The mixture A₆B₃ in a two-dimensional trap, with Gaussian forces

Six bosons A of mass 2 and three bosons B of mass 3 move in ℝ², each with p²/2m + ½mx² (ħ = ω = 1). A pair at distance r has V = 0.5 exp(−r²) for AA, V = −0.5 exp(−r²) for AB and V = 0.5 exp(−r²) for BB. E is the ground-state energy.

Bounds, including those on the pairs' levels, are rounded outwards (lower ones down, upper ones up). The gap and percentages come from the printed numbers.

The total mass is 12 + 9 = 21. Post's identity makes H − 1 a sum of pair terms ½wp² + ½kr² + V, with k = mm′/21 and w = (m + m′)²/(21mm′). Bazley's projection certifies their levels.
pair | number | k | w | √(wk) | first order | level ≥
AA | 15 | 4/21 | 4/21 | 0.1905 | 0.1905 + 0.2500 | 0.3887
AB | 18 | 2/7 | 25/126 | 0.2381 | 0.2381 − 0.2727 | −0.0652
BB | 3 | 3/7 | 4/21 | 0.2857 | 0.2857 + 0.3000 | 0.5539
So E ≥ 1 + 15 × 0.3887 − 18 × 0.0652 + 3 × 0.5539 = 7.3186.

The internal kinetic energy of A₆ and B₃ can be reshared, since any normalized mix of pᵢ − P/N, pⱼ − P′/N′ and two species' relative momentum is conjugate to r, with P and P′ their total momenta. A share s from N bosons of total mass M gives like pairs w = 4s/M, and n unlike pairs √w = Σ√(s(N − 1)²/Mn) + √((M + M′)²/21MM′n). A gives 0.197 (was 4/7) to AA and 0.803 (was 3/7) to AB; B gives 0.929 (was 4/7) to AB and 0.071 (was 3/7) to BB (0.34 s to optimize).
pair | w, rounded down | √(wk) | first order | level ≥
AA | 0.197 × 1/3 ≥ 0.065666 | 0.1118 | 0.1118 + 0.3150 | 0.3393
AB | [√(0.803 × 25/216) + √(0.929 × 2/81) + √(7/648)]² ≥ 0.31387 | 0.2995 | 0.2995 − 0.2441 | 0.0282
BB | 0.071 × 4/9 ≥ 0.031555 | 0.1163 | 0.1163 + 0.3933 | 0.4567
Now E ≥ 1 + 15 × 0.3393 + 18 × 0.0282 + 3 × 0.4567 = 7.9672.

From above take exp(−½Σar²), with a = 0.091 for AA, 0.41 for AB and 0.28 for BB. A pair has ⟨r²⟩ = R and ⟨exp(−r²)⟩ = (1 + R)^(−1), where R is its resistance in a network of conductances a. Modes within A have stiffness 6 × 0.091 + 3 × 0.41 = 1.776 and within B have stiffness 6 × 0.41 + 3 × 0.28 = 3.3. Energies are rounded up.
pair | R | (1/2)a(1/m + 1/m′) | (1/2)kR | ⟨V⟩ | all such pairs
AA | 2/1.776 ≈ 1.126 | 0.0455 | 0.1073 | 0.2352 | 5.8200
AB | (5/6)/1.776 + (2/3)/3.3 + 1/7.380 ≈ 0.8067 | 0.1709 | 0.1153 | −0.2767 | 0.1710
BB | 2/3.3 ≈ 0.6061 | 0.0934 | 0.1299 | 0.3114 | 1.6041
With the centre of mass, E ≤ 8.5951.

So 7.9672 ≤ E ≤ 8.5951. The gap 0.6279 is 6.7% of the trial state's Σ|⟨V⟩| = 9.44, and resharing closed 51% of Post's. Gaussians of the unrounded widths overshoot the reshared levels by totals of 0.4854 for AA, 0.0887 for AB and 0.0319 for BB, leaving 0.0219 for the trial state's extra kinetic energy and rounding. Attraction wins, as E is below the free 9.

Changing only AB gives:
V for AB | A's share to AB | Post | reshared | upper
0.5 exp(−r²) | 0.43 | 16.948 | 16.947 | 17.351
−0.25 exp(−r²) | 0.75 | 10.173 | 10.538 | 11.011
−exp(−r²) | 0.867 | 1.087 | 2.366 | 3.316